Searching for the best lower bound from a fixed number of operators: 7 electrons in 6 orbitals of the cyanomethyl radical with its C1–C2–N angle at 140°

The cyanomethyl radical (C₂H₂N, SMILES [CH2]C#N, with its heavy atoms numbered from the left), with its C1–C2–N angle set to 140°. Bond lengths in Å: C1–C2 1.35; C2–N 1.16. We keep 7 electrons in 6 localized ROHF/6-31G orbitals of the doublet, and freeze the other 14. Filled in the mean field: 1 = σ(C1–C2), 2 = sp(N), 3 = π(C2–N). Half filled: 4 = p(C1) − p(N). Empty: 5 = π*(C2–N), 6 = σ*(C1–C2).

Let a_p and b_p remove an up and a down electron from orbital p, and E_pq = a_p†a_q + b_p†b_q. Then H = Σ h_pq E_pq + ½ Σ (pq|rs) (E_pq E_rs − δ_qr E_ps) is defined by these rounded integrals, with h_pq = h_qp and (pq|rs) = (qp|rs) = (rs|pq). Any others are set to zero. That can drop small repulsion integrals, apart from their mean field, which we add to h. With that and the rounding, this H is only a model of the active space. Energies are in millihartree.
h11 = −3396, h22 = −3035, h33 = −2956, h44 = −2346, h55 = −2573, h66 = −2149, h12 = 29, h16 = 149, h26 = 24, h34 = 95, h35 = 21, h45 = −218
(11|11) = 737, (11|22) = 253, (11|33) = 405, (11|44) = 457, (11|55) = 454, (11|66) = 677, (22|22) = 771, (22|33) = 461, (22|44) = 253, (22|55) = 456, (22|66) = 252, (33|33) = 492, (33|44) = 313, (33|55) = 493, (33|66) = 393, (44|44) = 484, (44|55) = 343, (44|66) = 471, (55|55) = 522, (55|66) = 449, (66|66) = 675
(13|13) = 29, (14|14) = 36, (15|15) = 29, (16|16) = 148, (23|23) = 39, (24|24) = 14, (25|25) = 47, (34|34) = 57, (35|35) = 132, (36|36) = 15, (45|45) = 65, (46|46) = 27, (56|56) = 31
(11|16) = −20, (11|34) = 67, (11|35) = 107, (11|45) = −37, (22|16) = −37, (22|26) = −24, (22|34) = −115, (22|35) = −139, (22|45) = 117, (33|16) = −67, (33|34) = −56, (33|45) = 66, (44|16) = 77, (44|34) = 59, (44|45) = −71, (55|16) = −75, (55|34) = −39, (55|35) = 20, (55|45) = 53, (66|34) = 65, (66|35) = 96, (66|45) = −52
(13|14) = 24, (13|15) = 23, (13|36) = −13, (13|56) = −28, (14|46) = 26, (14|56) = −21, (15|36) = −19, (15|56) = −24, (16|34) = 29, (16|35) = −50, (16|45) = −49, (23|24) = −23, (23|25) = −40, (24|25) = 25, (34|35) = 50, (34|45) = −55, (35|45) = −33, (36|56) = 15

E₀ is the lowest energy of this finite-basis H for 7 electrons with total spin 1/2. ⟨H⟩ is linear in the moments γ_pq = ⟨E_pq⟩ and Γ(pq|rs) = ⟨E_pq E_rs⟩ − δ_qr γ_ps, the spin-free one- and two-electron reduced density matrices (RDMs). As H is real, we can take the state to be real, with γ_pq = γ_qp and Γ(pq|rs) = Γ(rs|pq) = Γ(qp|sr). Minimizing ⟨H⟩ over all values of the moments that meet a chosen set of necessary conditions is a semidefinite program, and gives a lower bound (the variational 2-RDM method, or bootstrap).

Our operators are the excitations E_pq, the triplet excitations M_pq = √6 b_p†a_q, the singlet pairs S_pq = b_q a_p + b_p a_q, the triplet pairs T_pq = √6 a_q a_p, the hole pairs S† and T†, and c_p = √2 a_p and c†. The square roots only clear fractions. Averaging a state over all directions of its spin leaves γ and Γ unchanged, so we always do so, for trial states too. Then γ and Γ determine the averages of our operators' products. Normal ordering gives
⟨E_pq†E_rs⟩ = δ_pr γ_qs + Γ(qp|rs)
⟨M_pq†M_rs⟩ = 3δ_pr γ_qs − Γ(qp|rs) − 2Γ(qs|rp)
⟨S_pq†S_rs⟩ = Γ(pr|qs) + Γ(ps|qr)
For holes, add 2δ_pq w_rs + 2δ_rs w_pq − δ_ps w_rq − δ_rq w_ps to each Γ(pq|rs), where w = δ − γ.

The N-representability conditions that we impose are:
- Sum rules, two for the number of electrons and one for the total spin: Σ γ_pp = 7, Σ_r Γ(pq|rr) = 6γ_pq and Σ Γ(pq|qp) = −12.
- Box bounds: 0 ≤ γ_pp ≤ 2, 0 ≤ Γ(pp|qq) ≤ 4, and any other γ is within ±1 and Γ within ±2.
- ⟨A†A⟩ ≥ 0 for each single operator A above.
- The square O†O has ⟨O†O⟩ ≥ 0 for every real combination O of the operators in a chosen basis, so that their moment matrix ⟨A†B⟩ is positive semidefinite. It has a block for each type of operator, and the constant 1 counts as type E. Complete blocks give the P (S, T), Q (S†, T†) and G (E, M) conditions.

This H is small enough to diagonalize, so we do that first. To make a trial state, we take the main kets of the exact lowest state, and optimize and round their amplitudes. This trial state, which we don't normalize, gives an upper bound. In its kets, pq creates the singlet pair a_p†b_q† + a_q†b_p†, pp creates a_p†b_p†, and a lone p creates a_p†.
ψ = 100|11 22 33 4⟩ − 14|11 22 45 3⟩ − 14|11 22 55 4⟩ − 9|11 22 44 3⟩ − 6|11 22 35 4⟩ + 6|11 22 44 5⟩ − 6|22 33 66 4⟩ + 5|11 22 33 5⟩ − 3|11 22 55 3⟩ − 3|11 33 55 4⟩ + 3|16 22 33 5⟩ + 2|11 33 44 5⟩ − 2|13 22 56 4⟩ − 2|14 22 33 6⟩ + 2|16 22 44 3⟩ + |16 22 35 4⟩ − |22 33 55 4⟩ + |22 45 66 3⟩ + |22 55 66 4⟩
Its energy is U ≈ −12893.747, and its correlation energy, counted from its first ket, is 53. The orbitals hold 1.99, 2.00, 1.92, 1.01, 0.08 and 0.01 electrons, each rounded separately. By the gap we mean U minus the lower bound, and by a gain or loss a rise or fall of the lower bound. We also solve with complete blocks beforehand, and use that bound and E₀ to judge our progress and decide when to stop.

We start with the operators that come nearest to annihilating ψ, those whose ⟨A†A⟩ in ψ is under 0.3 times its average over all states with this number and spin:
Block E: all but the constant, E11, E22, E33, E41, E42, E43, E44, E51, E52, E53, E54, E61, E62, E63 and E64
Block M: all but M41, M42, M43, M44, M51, M52, M53, M54, M61, M62, M63 and M64
Block S: all but S11, S12, S13, S14, S22, S23, S24, S33 and S34
Block S†: all but S45†, S46†, S55†, S56† and S66†
Block T: all but T12, T13, T14, T23, T24 and T34
Block T†: all but T36†, T45†, T46† and T56†
Block c: c5, c6
Block c†: c1†, c2†, c3†
The bound is then −15067.

We may add 14 operators, and want the smallest gap. We first choose them greedily. At each step we look for single operators or small groups that would rule out the current minimizer, and shortlist them, mainly by cheap estimates that use ψ. We try each candidate by solving again, and keep the one that raises the bound most per operator. Those that we show or work through are picked afterwards: the winner, and a sample that favours large gains and violations. Choices are made before rounding, and ties or very near ties are broken arbitrarily. Gains, losses and computed bounds follow from the rounded gaps, so a very small gain or loss shows as zero. Moments, matrix entries, weights and other diagnostics are each rounded from unrounded values, so they can disagree in the last digits, or show as zero when small. Numbers are computed in floating point unless they are called proved. Proved bounds are rounded outwards, and the windows between them come from the printed numbers, as do percentages. By the minimizer we mean the optimal moments, taken near their analytic centre if they aren't unique.

The dual solution is a certificate: it writes ⟨H⟩ as the bound plus nonnegative terms, such as weighted squares. A term's slack is its value in ψ, so the slacks add up to the gap and show where the bound, or ψ, falls short. In a tight certificate, an operator's square can therefore have a large weight only if the operator nearly annihilates ψ. A certificate's split into squares isn't unique, so squares that we quote in different places can come from different splits.

Step 1. The gap is 2173. We try 29 candidates.
The off-diagonal moments that lower the minimizer's energy most, relative to ψ, are Γ(22|35) = 2 (0.03 in ψ; coefficient −278 in ⟨H⟩, counting every term with this moment), γ45 = 0.98 (0.08 in ψ; coefficient −436 in ⟨H⟩) and Γ(16|44) = −2 (0.01 in ψ; coefficient 154 in ⟨H⟩).
As a check, we then solve for each operator not yet in block E, with these gains: the constant → 59; E11 → 53; E22 → 54; E33 → 43; E41 → 80; E42 → 80; E43 → 477; E44 → 109; E51 → 120; E52 → 164; E53 → 738; E54 → 389; E61 → 681; E62 → 1; E63 → 116; E64 → 82.
And for each not yet in block M: M41 → 150; M42 → 83; M43 → 203; M44 → 371; M51 → 371; M52 → 179; M53 → 630; M54 → 162; M61 → 307; M62 → 4; M63 → 282; M64 → 172.
And for each not yet in block S: S11 → 266; S12 → 0; S13 → 149; S14 → 149; S22 → 168; S23 → 15; S24 → 0; S33 → 484; S34 → 268.
And for each not yet in block S†: S45† → 473; S46† → 163; S55† → 544; S56† → 188; S66† → 286.
The best of these is also the best of our candidates. We keep E53, which moves an electron from π(C2–N) to π*(C2–N). The new certificate has E53 in the square of E53 + 0.83 E35 − 0.63 E16 + 0.63 E34 + …, with weight 79, and its cross terms with E53 supply all of the coefficient 132 of Γ(35|35) in ⟨H⟩.

Step 2. The gap is 1435. We try 30 candidates, and show 12.
Slack in each block or other part of the certificate, leaving out any that rounds to zero: box bounds 1273, E 124, M 25, S 3, S† 8, T† 2.
Terms with most slack, taking at most one from each block: 148(2 + Γ(16|16)) has 279; 110(2 − Γ(34|45)) has 196.
(a) The minimizer has Γ(24|25) = −2 (−0.02 in ψ; coefficient 50 in ⟨H⟩), γ22 = 1.78, γ44 = 1.35, γ55 = 0.52, Γ(22|22) = 1.57, Γ(44|55) = 0.63 and Γ(45|54) = −0.05. For O = S22† + 0.9 S45†,
⟨O†O⟩ = [4 − 4γ22 + 2Γ(22|22)] + 0.81[2 − γ44 − γ55 + Γ(44|55) + Γ(45|54)] + 3.6Γ(24|25) = 0.02 + 0.58 − 7.20 = −6.60, against 0.74 in ψ.
Adding S45† would constrain Γ(34|45) and Γ(24|25), whose box-bound terms have slack 196 + 99 = 295. It gains 262.
(b) The minimizer has Γ(15|36) = 2 (0.02 in ψ; coefficient −38 in ⟨H⟩), γ33 = 1.31, Γ(15|51) = −0.44 and Γ(36|63) = −0.04. For O = E15 − 0.7 E63,
⟨O†O⟩ = [γ55 + Γ(15|51)] + 0.49[γ33 + Γ(36|63)] − 1.4Γ(15|36) = 0.08 + 0.62 − 2.80 = −2.10, against 0.91 in ψ.
Adding E63 would constrain Γ(15|36) and Γ(36|36), whose box-bound terms have slack 75 + 30 = 105. It gains 104.
(c) The minimizer has Γ(14|46) = −2 (−0.04 in ψ; coefficient 52 in ⟨H⟩), Γ(16|44) = −2 (0.01 in ψ; coefficient 154 in ⟨H⟩), γ66 = 0.16, Γ(11|66) = 0.09, Γ(16|61) = −0.01 and Γ(44|44) = 0.84. For O = M16 − 0.9 M44,
⟨O†O⟩ = [3γ66 − 2Γ(11|66) − Γ(16|61)] + 0.81[3γ44 − 3Γ(44|44)] + 1.8[2Γ(14|46) + Γ(16|44)] = 0.31 + 1.24 − 10.80 = −9.25, against 2.3 in ψ.
Adding M44 would constrain Γ(34|45), Γ(14|46) and Γ(16|44), whose box-bound terms have slack 196 + 102 + 26 = 324. It gains 304.
Gains from other candidates: E22 and E61 → 543; E43 → 326; E43 and E44 → 374; E43, E44 and E61 → 788; E51 → 140; E61 → 534; M51 → 169; M63 → 131; S11 → 284.
We keep E61, which moves an electron from σ(C1–C2) to σ*(C1–C2).

Step 3. The gap is 901. We try 31 candidates, and show 13.
Terms with most slack: 110(2 − Γ(34|45)) has 196; the square of E53 + 0.81 E34 − 0.8 E45 − 0.69 E55 + … with weight 61 has 141; 52(2 + Γ(14|46)) has 102.
(a) The minimizer has Γ(25|25) = −2 (−0.06 in ψ; coefficient 47 in ⟨H⟩), γ22 = 1.69, γ55 = 0.63, Γ(22|55) = 0.91 and Γ(25|52) = −0.49. For O = M25 − 0.8 M52,
⟨O†O⟩ = [3γ55 − 2Γ(22|55) − Γ(25|52)] + 0.64[3γ22 − 2Γ(22|55) − Γ(25|52)] + 4.8Γ(25|25) = 0.56 + 2.39 − 9.60 = −6.65, against 3.4 in ψ.
Adding M52 would constrain Γ(24|25) and Γ(25|25), whose box-bound terms have slack 99 + 91 = 190. It gains 159.
(b) For O = E25 + 0.8 E52,
⟨O†O⟩ = [γ55 + Γ(25|52)] + 0.64[γ22 + Γ(25|52)] + 1.6Γ(25|25) = 0.14 + 0.77 − 3.20 = −2.29, against 1.1 in ψ.
Adding E52 would constrain Γ(24|25) and Γ(25|25), whose box-bound terms have slack 99 + 91 = 190. It gains 161.
(c) The minimizer has Γ(14|46) = −2 (−0.04 in ψ; coefficient 52 in ⟨H⟩), Γ(44|44) = 1.02 (0.02 in ψ), Γ(16|44) = −1.19 (0.01 in ψ; coefficient 154 in ⟨H⟩), γ44 = 1.46, γ66 = 0.21, Γ(11|66) = 0.18 and Γ(16|61) = −0.07. For O = M16 − 0.9 M44,
⟨O†O⟩ = [3γ66 − 2Γ(11|66) − Γ(16|61)] + 0.81[3γ44 − 3Γ(44|44)] + 1.8[2Γ(14|46) + Γ(16|44)] = 0.34 + 1.07 − 9.34 = −7.93, against 2.3 in ψ.
Adding M44 would constrain Γ(34|45) and Γ(14|46), whose box-bound terms have slack 196 + 102 = 298. It gains 295.
Gains from other candidates: E11 and E43 → 233; E22 and E43 → 237; E22, E43 and E44 → 352; E42 → 88; E43 → 227; E43 and E44 → 254; S22 → 144; S33 → 54; S45† → 258; S46† → 150.
We keep M44, which flips the spin in p(C1) − p(N).

In tables, O combines the new operators, and perhaps some already in the basis, so that its square has a negative average at the minimizer.

Steps 4 to 13, showing only what we keep:
step | gap | add | O | ⟨O†O⟩ | in ψ | gain
4 | 606 | S55† | S22† + 0.7 S55† | −4.4 | 1.7 | 171
5 | 435 | S45† | S22† + 0.9 S45† | −6.4 | 0.74 | 184
6 | 250.8 | E63 | E15 − 0.7 E63 | −2.1 | 0.91 | 103.7
7 | 147.1 | E33, E44 | E16 + 0.7 E44 − 0.5 E33 | −0.92 | 0.11 | 69.1
8 | 78.0 | E54 | E16 − 0.4 E54 | −0.23 | 0.13 | 27.5
9 | 50.5 | E43 | E16 + 0.4 E43 | −0.13 | 0.14 | 14.0
10 | 36.5 | M53 | M16 − M35 + 0.3 M53 − 0.2 M44 | −0.38 | 0.20 | 7.4
11 | 29.08 | E11 | E66 + 0.7 E11 − 0.7 E33 − 0.7 E55 | −0.079 | 0.012 | 5.54
12 | 23.54 | M61 | M16 − 0.1 M61 | −0.055 | 0.014 | 5.92
13 | 17.62 | S66† | S11† + 0.7 S33† + 0.2 S55† + 0.1 S66† | −0.066 | 0.046 | 2.21

With 14 operators added, the bound is −12909.16 and the gap is 15.41.

Later choices can make earlier ones redundant, so we next try swaps. We take out each of the added operators in turn, try up to 20 likely others in its place, and list the best of them. For up to seven rounds we make the best swap, unless it gains very little. After the first round, a table may show only the best swap and a random sample of the others.

Swap 1. The gap is 15.41.
Off the diagonal, the energy is lowered most by γ45 = 0.099 (0.079 in ψ; coefficient −436 in ⟨H⟩), Γ(22|34) = 0.246 (0.213 in ψ; coefficient −230 in ⟨H⟩) and Γ(14|46) = −0.15 (−0.04 in ψ; coefficient 52 in ⟨H⟩).
take out | gap without it | put in | gap then
E11 | 21.70 | S46† | 18.94
E33 | 29.30 | 1 | 14.46
E43 | 32.0 | M41 | 26.51
E44 | 24.13 | E22 | 16.30
E53 | 44.8 | M51 | 38.4
E54 | 45.7 | M64 | 40.2
E61 | 29.13 | 1 | 27.16
E63 | 16.07 | E41 | 14.61
M44 | 116.3 | E64 | 17.14
M53 | 21.92 | S56† | 18.99
M61 | 18.74 | E41 | 17.21
S45† | 117.6 | E42 | 24.26
S55† | 165.7 | M52 | 83.4
S66† | 17.62 | E41 | 16.10
Without E33, the minimizer has Γ(55|66) = 0.062 (0.01 in ψ), γ66 = 0.0390 (0.013 in ψ), Γ(11|55) = 0.187 (0.15 in ψ), γ11 = 1.961, γ55 = 0.102, Γ(11|11) = 1.95, Γ(11|66) = 0.002, Γ(55|55) = 0.06 and Γ(66|66) = 0.002. For O = E66 + 0.5 E11 − 0.3 E55 − 1,
⟨O†O⟩ = [γ66 + Γ(66|66)] + 0.25[γ11 + Γ(11|11)] + 0.09[γ55 + Γ(55|55)] + 1 + Γ(11|66) − 0.6Γ(55|66) − 2γ66 − 0.3Γ(11|55) − γ11 + 0.6γ55 = 2.033 (diagonal) − 2.069 (cross terms) = −0.036, against 0.014 in ψ.
We swap E33 for the constant.

Swap 2. The gap is 14.46.
Slack by part: E 6.5, M 3.8, S 0.5, S† 3.2, T 0.4, T† 0.1.
Terms with most slack: the square of M16 + 0.62 M11 + 0.48 M66 − 0.14 M35 + … with weight 111 has 2.7; the square of E45 − 0.95 E34 − 0.94 E44 + 2.31 + … with weight 76 has 1.8; the square of S11† + 0.65 S22† + 0.57 S33† + 0.42 S44† + … with weight 47 has 1.5.
take out | gap without it | put in | gap then
E11 | 25.02 | E33 | 18.95
E44 | 51.3 | E33 | 22.11
E53 | 43.4 | M51 | 35.9
E63 | 15.02 | E64 | 13.87
M53 | 19.98 | E51 | 17.15
S45† | 116.5 | M42 | 21.03
Without E63, the minimizer has Γ(15|46) = 0.097 (−0.03 in ψ; coefficient 0 in ⟨H⟩), Γ(14|46) = −0.122 (−0.04 in ψ; coefficient 52 in ⟨H⟩), γ45 = 0.098 (0.079 in ψ; coefficient −436 in ⟨H⟩), γ44 = 1.016, γ55 = 0.079, Γ(14|41) = −1.013, Γ(14|51) = −0.096, Γ(15|51) = −0.078 and Γ(46|64) = −0.02. For O = E14 − 0.9 E15 + 0.2 E64,
⟨O†O⟩ = [γ44 + Γ(14|41)] + 0.81[γ55 + Γ(15|51)] + 0.04[γ44 + Γ(46|64)] − 1.8[γ45 + Γ(14|51)] + 0.4Γ(14|46) − 0.36Γ(15|46) = 0.003 + 0.001 + 0.040 − 0.004 − 0.049 − 0.035 = −0.044, against 0.040 in ψ.
We swap E63 for E64.

Swap 3. The gap is 13.87.
take out | gap without it | put in | gap then
1 | 28.06 | E33 | 14.77
E11 | 23.58 | E33 | 17.73
E43 | 30.4 | T46† | 26.89
E44 | 51.8 | E33 | 21.56
E53 | 44.0 | M51 | 35.3
E54 | 40.9 | M64 | 29.44
E61 | 26.36 | E41 | 25.60
E64 | 15.02 | E41 | 13.95
M44 | 17.55 | E41 | 14.69
M53 | 28.86 | S56† | 16.72
M61 | 17.95 | S56† | 16.45
S45† | 115.9 | E42 | 20.35
S55† | 165.9 | M52 | 78.1
S66† | 44.3 | E63 | 15.07
These swaps would gain very little, if anything, so we stop.

A greedy search favours the blocks that it has already opened. So for each block that lacks more than 6 operators at the start, we also try filling it first, and using the others only once it stops gaining. In both stages we undo any last steps that gain little per operator. These are the operators picked, with the gap after each:
Block E first: E53 → 1435; E61 → 901; E43 → 674; E52 → 518; E51 → 387; E41 → 298.0; E54 → 211.9; E33 and E44 → 99.9; E63 → 68.6; E42 → 61.6; E11 → 55.9; the constant → 47.2; E64 → 44.5.
Block M first: M53 → 1543; M44 → 1223; M61 → 1001; M51 → 719; M52 → 560; M41 → 406; M43 → 300; M63 → 267.6; M54 → 244.8; M64 → 228.4; M42 → 222.4; E61 → 163.7; E33 and E44 → 91.4.
Block S first: S33 → 1689; S11 → 1416; S34 → 1140; S22 → 946; S14 → 774; S13 → 627; E61 → 276.8; E54 → 172.3; E44 → 118.8; E33 → 84.9; E53 → 66.0; E43 → 49.8; S55† → 40.1; S45† → 27.54.
We also try a beam search, with a tighter shortlist. It extends each basis by only its most promising candidates, and keeps the best four such bases of each size, counting those with equal gaps as one. It picks these, with the gap after each: E61 → 1492; S55† → 944; S45† → 452; S46† → 298.1; M63 → 177.3; E44 → 135.6; E33, E43 and E54 → 60.5; E53 → 48.8; M53 → 34.5; M61 → 28.29; E11 → 22.41; M44 → 17.34.

We can also work downwards, by completing blocks and then repeatedly dropping the new operators that the certificate needs least, until few enough are left:
blocks completed | new operators | gap with them all | left after pruning | gap
all | 59 | 9.51 | 1, E11, E41, E43, E44, E53, E54, E61, M44, M53, M61, S45†, S55†, S66† | 13.95
We also try completing block E, but even that doesn't beat the greedy choice, so we don't prune it.

The best choice that we kept is the constant, E11, E43, E44, E53, E54, E61, E64, M44, M53, M61, S45†, S55† and S66†, with a gap of 13.87 against the greedy 15.41. It has 12 operators in common with the greedy choice.

Completing every block, which gives all of P, Q and G, would leave a gap of 9.51. Adding the T1 and T2 conditions as well, ⟨O†O + OO†⟩ ≥ 0 for every cubic O, would leave 1.972.

The sum-of-squares certificate for the conditions that we chose, rounded to rational numbers and verified in exact arithmetic, proves E₀ ≥ −12907.62. These are some of its main squares:
weight | operator | slack
527 | E16 + 0.22 E44 + 0.17 E66 − 0.52 + … | 0.9
257 | E66 + 0.97 E11 + 0.35 E34 − 2.32 + … | 0.7
143 | E35 + 0.17 E53 − 0.16 E45 + 0.15 E34 + … | 0.5
101 | M16 − 0.26 M35 + 0.16 M11 + 0.12 M66 + … | 1.1
80 | E45 − 0.9 E44 − 0.74 E34 + 0.96 + … | 1.3
24 | M35 + 0.58 M33 − 0.35 M34 + 0.18 M45 + … | 0.6
Since E16 takes an electron from the nearly empty σ*(C1–C2), it nearly annihilates ψ, and its square averages to only 0.015 there.
The sum E11 + E66 counts the electrons in σ(C1–C2) and σ*(C1–C2) together, and that number fluctuates much less than its parts: its variance is 0.00037 in ψ, against 0.020 for E66 alone.
To see why E35 and E53 go together, note that E35|11 22 55 4⟩ = E53|11 22 33 4⟩. These kets have amplitudes −14 and 100 in ψ, so they cancel in E35 + 0.14 E53. Its square averages to 0.0080 in ψ, against 0.044 for E35 alone.

With the trial state, we have proved −12907.62 ≤ E₀ ≤ −12893.74, a window of 13.88, or 26% of ψ's correlation energy. Our earlier diagonalization gave E₀ ≈ −12894.99, so the lower bound is off by 12.63 and the upper by 1.25.